A lower bound worked in full for ethynylphosphaethyne (HCCCP), (4e, 4o)

The model geometry is linear, with these bond lengths in Å: C1–P 1.56; C1–C2 1.37; C2–C3 1.22; C3–H 1.07. H is the Coulomb Hamiltonian of 4 electrons in the 4 natural orbitals of a ¹A₁ CASSCF/def2-SVP solution, with 15 inner orbitals (11 a₁, 2 b₁, 2 b₂) kept full.

Orbitals (C2v labels; main atomic weights):
1 (b₁), 2 (b₂): π(C1–P); P 3p 49%, C1 2p 48%
3 (b₁), 4 (b₂): π*(C1–P); P 3p 50%, C1 2p 45%

With E_pq = Σ_σ a†_pσ a_qσ, and leaving out the constant energy of the nuclei and inner orbitals, H = Σ h_pq E_pq + ½ Σ (pq|rs)(E_pq E_rs − δ_qr E_ps). The integrals below, rounded to whole millihartrees (mEh), define this finite model, whose lower bounds say nothing about the continuum. Those not related to them by permutation symmetry are zero.
h₁₁ = −1504, h₂₂ = −1504, h₃₃ = −1247, h₄₄ = −1247, h₁₃ = 99, h₂₄ = 99
(11|11) = 400, (22|22) = 400, (33|33) = 412, (44|44) = 412, (11|22) = 367, (11|33) = 394, (11|44) = 365, (22|33) = 365, (22|44) = 394, (33|44) = 378
(12|12) = 16, (13|13) = 117, (14|14) = 12, (23|23) = 12, (24|24) = 117, (34|34) = 17
(11|13) = −35, (11|24) = −33, (12|14) = −1, (12|23) = −1, (12|34) = 15, (13|22) = −33, (13|24) = 93, (13|33) = −42, (13|44) = −39, (14|23) = 12, (14|34) = −1, (22|24) = −35, (23|34) = −1, (24|33) = −39, (24|44) = −42

Enclose its lowest singlet energy E by a trial state and a certificate short enough to check.

Energy bounds are rounded outwards (lower ones down, upper ones up), and floors on eigenvalues and the certificate's constant are rounded down. Gaps come from the printed energies.

The determinant Φ with occupations |2200⟩ has E₀ = 2h₁₁ + 2h₂₂ + (11|11) + (22|22) + 4(11|22) − 2(12|12) = −3780. These orthogonal functions have its spin:
E₃₁E₄₂Φ, with squared norm 4 and coupling to Φ 4(13|24) − 2(14|23) = 348
E₃₁²Φ/2, with coupling to Φ (13|13) = 117, lies −2h₁₁ + 2h₃₃ − (11|11) + (33|33) − 4(11|22) + 4(22|33) + 2(12|12) − 2(23|23) = 526 above it
E₄₂²Φ/2, with coupling to Φ (24|24) = 117
E₃₁²E₄₂²Φ/4, with coupling to Φ 0
On Φ and these, H − E₀ has the lower triangle [0; 348, 2986; 117, 342, 526; 117, 342, 0, 526; 0, 348, 117, 117, 1094]. The coefficients 1, −0.08, −0.16, −0.16, 0.06 give E ≤ −3780 − 70.9032/1.0804 ≤ −3845.62. Full CI, which is numerically exact, gives E ≤ −3848.175, so the correlation energy E₀ − E is 68.175 mEh.

On 4 electrons, H is a sum over pairs of K = (h + h′)/3 + v, where h and h′ act on the pair's two electrons and v is their repulsion. A singlet has on average 3 singlet and 3 triplet pairs. Each costs at least K's lowest eigenvalue for its spin (the D condition). The normalized pair 11 has 2×(−1504)/3 + 400 = −602.7, and 12 has (−1504 − 1504)/3 + 367 ± 16. Here are K's blocks, as rounded lower triangles, each with a floor on its eigenvalues that was proved by exact elimination.
Singlet 11, 13, 22, 24, 33, 44: [−602.7; −2.8, −406.0; 16.0, −1.4, −602.7; −1.4, 27.0, −2.8, −406.0; 117.0, −12.7, 12.0, −1.4, −419.3; 12.0, −1.4, 117.0, −12.7, 17.0, −419.3] ≥ −666.7
Singlet 12, 14, 23, 34: [−619.7; −1.0, −540.0; −1.0, 108.0, −540.0; 105.0, −7.0, −7.0, −436.3] ≥ −667.5
Triplet 12, 14, 23, 34: [−651.7; 1.0, −564.0; −1.0, −78.0, −564.0; 81.0, −5.0, 5.0, −470.3] ≥ −682.7
Triplet 13, 24: [−640.0; 3.0, −640.0] ≥ −643.0
So E ≥ −3×667.5 − 3×682.7 = −4050.6, a gap of 297% of the correlation energy.

Holes give the Q condition. The full shell has the Fock elements F₁₁ = −1504 + 400 + 2×367 − 16 + 2×394 − 117 + 2×365 − 12 = 1003, F₂₂ = −1504 + 400 + 2×367 − 16 + 2×365 − 12 + 2×394 − 117 = 1003, F₃₃ = −1247 + 412 + 2×394 − 117 + 2×365 − 12 + 2×378 − 17 = 1293, F₄₄ = −1247 + 412 + 2×365 − 12 + 2×394 − 117 + 2×378 − 17 = 1293, F₁₃ = −120 and F₂₄ = −120, and the energy tr(h + F) = −910. Its 4 holes have −F for h and the same repulsion, and form 3 singlet and 3 triplet pairs.
Singlet 11, 13, 22, 24, 33, 44: [−268.7; 7.1, −254.3; 16.0, −1.4, −268.7; −1.4, 27.0, 7.1, −254.3; 117.0, −2.8, 12.0, −1.4, −450.0; 12.0, −1.4, 117.0, −2.8, 17.0, −450.0] ≥ −515.0
Singlet 12, 14, 23, 34: [−285.7; 6.0, −388.3; 6.0, 108.0, −388.3; 105.0, 0, 0, −467.0] ≥ −515.2
Triplet 12, 14, 23, 34: [−317.7; 8.0, −412.3; −8.0, −78.0, −412.3; 81.0, 2.0, −2.0, −501.0] ≥ −531.7
Triplet 13, 24: [−488.3; 3.0, −488.3] ≥ −491.4
So E ≥ −910 − 3×515.2 − 3×531.7 = −4050.7, a gap of 297%.

Subtracting squares first does better. Let γ_pq = ⟨E_pq⟩ and Γ_pq,rs = Σ_στ ⟨a†_pσ a†_qτ a_sτ a_rσ⟩ = Γ_qp,sr = Γ_rs,pq in a real state, so that ⟨H⟩ = Σ h_pq γ_pq + ½ Σ (pr|qs) Γ_pq,rs. ‖B‖² is ⟨B†B⟩ summed over any spin components, P†_pq = a†_p↑a†_q↓ + a†_q↑a†_p↓ (one term if p = q), and σ_pq = a†_p σ a_q with Pauli's matrices.
s₁ = ‖E₁₃ + 0.57E₂₄ + 0.27E₃₁ + 0.26E₄₂‖² = 0.0729γ₁₁ + 0.0676γ₂₂ + γ₃₃ + 0.3249γ₄₄ + 1.0729Γ₁₃,₃₁ + 0.3925Γ₂₄,₄₂ + 0.54Γ₁₁,₃₃ + 0.8278Γ₁₂,₃₄ + 1.2804Γ₁₄,₃₂ + 0.2964Γ₂₂,₄₄
s₂ = ‖E₂₄ + 0.17E₃₁ + 0.17E₄₂ + 0.02E₁₁‖² = 0.0293γ₁₁ + 0.0289γ₂₂ + γ₄₄ + 0.0004Γ₁₁,₁₁ + 0.0289Γ₁₃,₃₁ + 1.0289Γ₂₄,₄₂ + 0.0068Γ₁₁,₁₃ + 0.0468Γ₁₂,₁₄ + 0.34Γ₁₂,₃₄ + 0.0578Γ₁₄,₃₂ + 0.34Γ₂₂,₄₄
s₃ = ‖P†₁₁ + 0.45P†₂₂ + 0.2P†₃₃ + 0.09P†₄₄‖² = 1.2506 − γ₁₁ − 0.2025γ₂₂ − 0.04γ₃₃ − 0.0081γ₄₄ + 0.5Γ₁₁,₁₁ + 0.10125Γ₂₂,₂₂ + 0.02Γ₃₃,₃₃ + 0.00405Γ₄₄,₄₄ + 0.45Γ₁₁,₂₂ + 0.2Γ₁₁,₃₃ + 0.09Γ₁₁,₄₄ + 0.09Γ₂₂,₃₃ + 0.0405Γ₂₂,₄₄ + 0.018Γ₃₃,₄₄
s₄ = ‖σ₂₄ + 0.35σ₁₃ − 0.21σ₄₂ − 0.15σ₃₁‖² = 0.0675γ₁₁ + 0.1323γ₂₂ + 0.3675γ₃₃ + 3γ₄₄ − 0.29Γ₁₃,₁₃ − 0.145Γ₁₃,₃₁ − 2.0882Γ₂₄,₂₄ − 1.0441Γ₂₄,₄₂ + 0.315Γ₁₁,₃₃ + 0.447Γ₁₂,₃₄ + 0.894Γ₁₂,₄₃ − 1.526Γ₁₄,₂₃ − 0.763Γ₁₄,₃₂ + 1.26Γ₂₂,₄₄
s₅ = ‖E₁₂ + 0.98E₃₄ − 0.17E₂₁‖² = 0.0289γ₁₁ + γ₂₂ + 0.9604γ₄₄ + 1.0289Γ₁₂,₂₁ + 0.9604Γ₃₄,₄₃ − 0.34Γ₁₁,₂₂ − 0.3332Γ₁₃,₂₄ + 1.96Γ₁₄,₂₃
s₆ = ‖P†₂₂ − 0.46P†₁₁ + 0.18P†₄₄ − 0.04P†₃₃‖² = 1.2456 − 0.2116γ₁₁ − γ₂₂ − 0.0016γ₃₃ − 0.0324γ₄₄ + 0.1058Γ₁₁,₁₁ + 0.5Γ₂₂,₂₂ + 0.0008Γ₃₃,₃₃ + 0.0162Γ₄₄,₄₄ − 0.46Γ₁₁,₂₂ + 0.0184Γ₁₁,₃₃ − 0.0828Γ₁₁,₄₄ − 0.04Γ₂₂,₃₃ + 0.18Γ₂₂,₄₄ − 0.0072Γ₃₃,₄₄
s₇ = ‖E₂₃ + 0.92E₁₄ + 0.06E₄₁‖² = 0.0036γ₁₁ + γ₃₃ + 0.8464γ₄₄ + 0.85Γ₁₄,₄₁ + Γ₂₃,₃₂ + 0.1104Γ₁₁,₄₄ + 0.12Γ₁₂,₄₃ + 1.84Γ₁₃,₄₂

In ⟨H⟩ − 160.7s₁ − 102.9s₂ − 52s₃ − 14s₄ − 18.2s₅ − 7s₆ − 23s₇, these coefficients change:
constant: −1.2506×52 − 1.2456×7 ≥ −73.76
γ₁₁: −1504 − 0.0729×160.7 − 0.0293×102.9 + 52 − 0.0675×14 − 0.0289×18.2 + 0.2116×7 − 0.0036×23 ≈ −1466.8
γ₂₂: −1504 − 0.0676×160.7 − 0.0289×102.9 + 0.2025×52 − 0.1323×14 − 18.2 + 7 ≈ −1520.36
γ₃₃: −1247 − 160.7 + 0.04×52 − 0.3675×14 + 0.0016×7 − 23 ≈ −1433.75
γ₄₄: −1247 − 0.3249×160.7 − 102.9 + 0.0081×52 − 3×14 − 0.9604×18.2 + 0.0324×7 − 0.8464×23 ≈ −1480.41
Γ₁₁,₁₁: 200 − 0.0004×102.9 − 0.5×52 − 0.1058×7 ≈ 173.22
Γ₁₂,₂₁: 16 − 1.0289×18.2 ≈ −2.73
Γ₁₃,₁₃: 394 + 0.29×14 = 398.06
Γ₁₃,₃₁: 117 − 1.0729×160.7 − 0.0289×102.9 + 0.145×14 ≈ −56.36
Γ₁₄,₄₁: 12 − 0.85×23 = −7.55
Γ₂₂,₂₂: 200 − 0.10125×52 − 0.5×7 ≈ 191.24
Γ₂₃,₃₂: 12 − 23 = −11
Γ₂₄,₂₄: 394 + 2.0882×14 ≈ 423.23
Γ₂₄,₄₂: 117 − 0.3925×160.7 − 1.0289×102.9 + 1.0441×14 ≈ −37.33
Γ₃₃,₃₃: 206 − 0.02×52 − 0.0008×7 ≈ 204.95
Γ₃₄,₄₃: 17 − 0.9604×18.2 ≈ −0.48
Γ₄₄,₄₄: 206 − 0.00405×52 − 0.0162×7 ≈ 205.68
Γ₁₁,₁₃: −70 − 0.0068×102.9 ≈ −70.7
Γ₁₁,₂₂: 16 − 0.45×52 + 0.34×18.2 + 0.46×7 ≈ 2.01
Γ₁₁,₃₃: 117 − 0.54×160.7 − 0.2×52 − 0.315×14 − 0.0184×7 ≈ 15.28
Γ₁₁,₄₄: 12 − 0.09×52 + 0.0828×7 − 0.1104×23 ≈ 5.36
Γ₁₂,₁₄: −66 − 0.0468×102.9 ≈ −70.82
Γ₁₂,₃₄: 186 − 0.8278×160.7 − 0.34×102.9 − 0.447×14 ≈ 11.73
Γ₁₂,₄₃: 24 − 0.894×14 − 0.12×23 ≈ 8.72
Γ₁₃,₂₄: 30 + 0.3332×18.2 ≈ 36.06
Γ₁₃,₄₂: 24 − 1.84×23 = −18.32
Γ₁₄,₂₃: 30 + 1.526×14 − 1.96×18.2 ≈ 15.69
Γ₁₄,₃₂: 186 − 1.2804×160.7 − 0.0578×102.9 + 0.763×14 ≈ −15.03
Γ₂₂,₃₃: 12 − 0.09×52 + 0.04×7 = 7.6
Γ₂₂,₄₄: 117 − 0.2964×160.7 − 0.34×102.9 − 0.0405×52 − 1.26×14 − 0.18×7 ≈ 13.38
Γ₃₃,₄₄: 17 − 0.018×52 + 0.0072×7 ≈ 16.11
Sharing each, unrounded, among its equal moments gives new integrals, and a new K.
Singlet 11, 13, 22, 24, 33, 44: [−631.43; −3.32, −625.15; 2.01, −1.41, −631.10; −1.41, 8.87, −2.83, −614.35; 15.28, −12.73, 7.60, −1.41, −545.93; 5.36, −1.41, 13.38, −12.73, 16.11, −575.59] ≥ −634.47
Singlet 12, 14, 23, 34: [−631.45; −3.41, −624.95; −1.00, 0.33, −630.70; 10.23, −7.00, −7.00, −593.87] ≥ −634.50
Triplet 12, 14, 23, 34: [−625.99; −1.41, −609.85; −1.00, 15.36, −608.70; 1.50, −5.00, 5.00, −592.91] ≥ −626.16
Triplet 13, 24: [−512.43; 27.19, −539.69] ≥ −556.48
So E ≥ −73.76 − 3×634.50 − 3×626.16 = −3855.74, a gap of 11%, and with the short trial state −3855.74 ≤ E ≤ −3845.62.

What each square buys, with the weights optimized afresh each time:
square | E ≥ with those up to it | E ≥ with all but it
s₁ | −3907.3 | −4016.6
s₂ | −3892.8 | −3878.1
s₃ | −3874.1 | −3885.4
s₄ | −3868.8 | −3872.1
s₅ | −3863.3 | −3868.8
s₆ | −3859.5 | −3861.7
s₇ | −3855.5 | −3859.5

A semidefinite program over all squares of aa, a†a† and a†a (DQG) certifies −3850.90 (a gap of 4.0%, in 0.03 s). Adding T1 and T2′, the sums of two squares of cubic operators whose three-electron terms cancel, gives −3849.000 (a gap of 1.2%, in 0.1 s).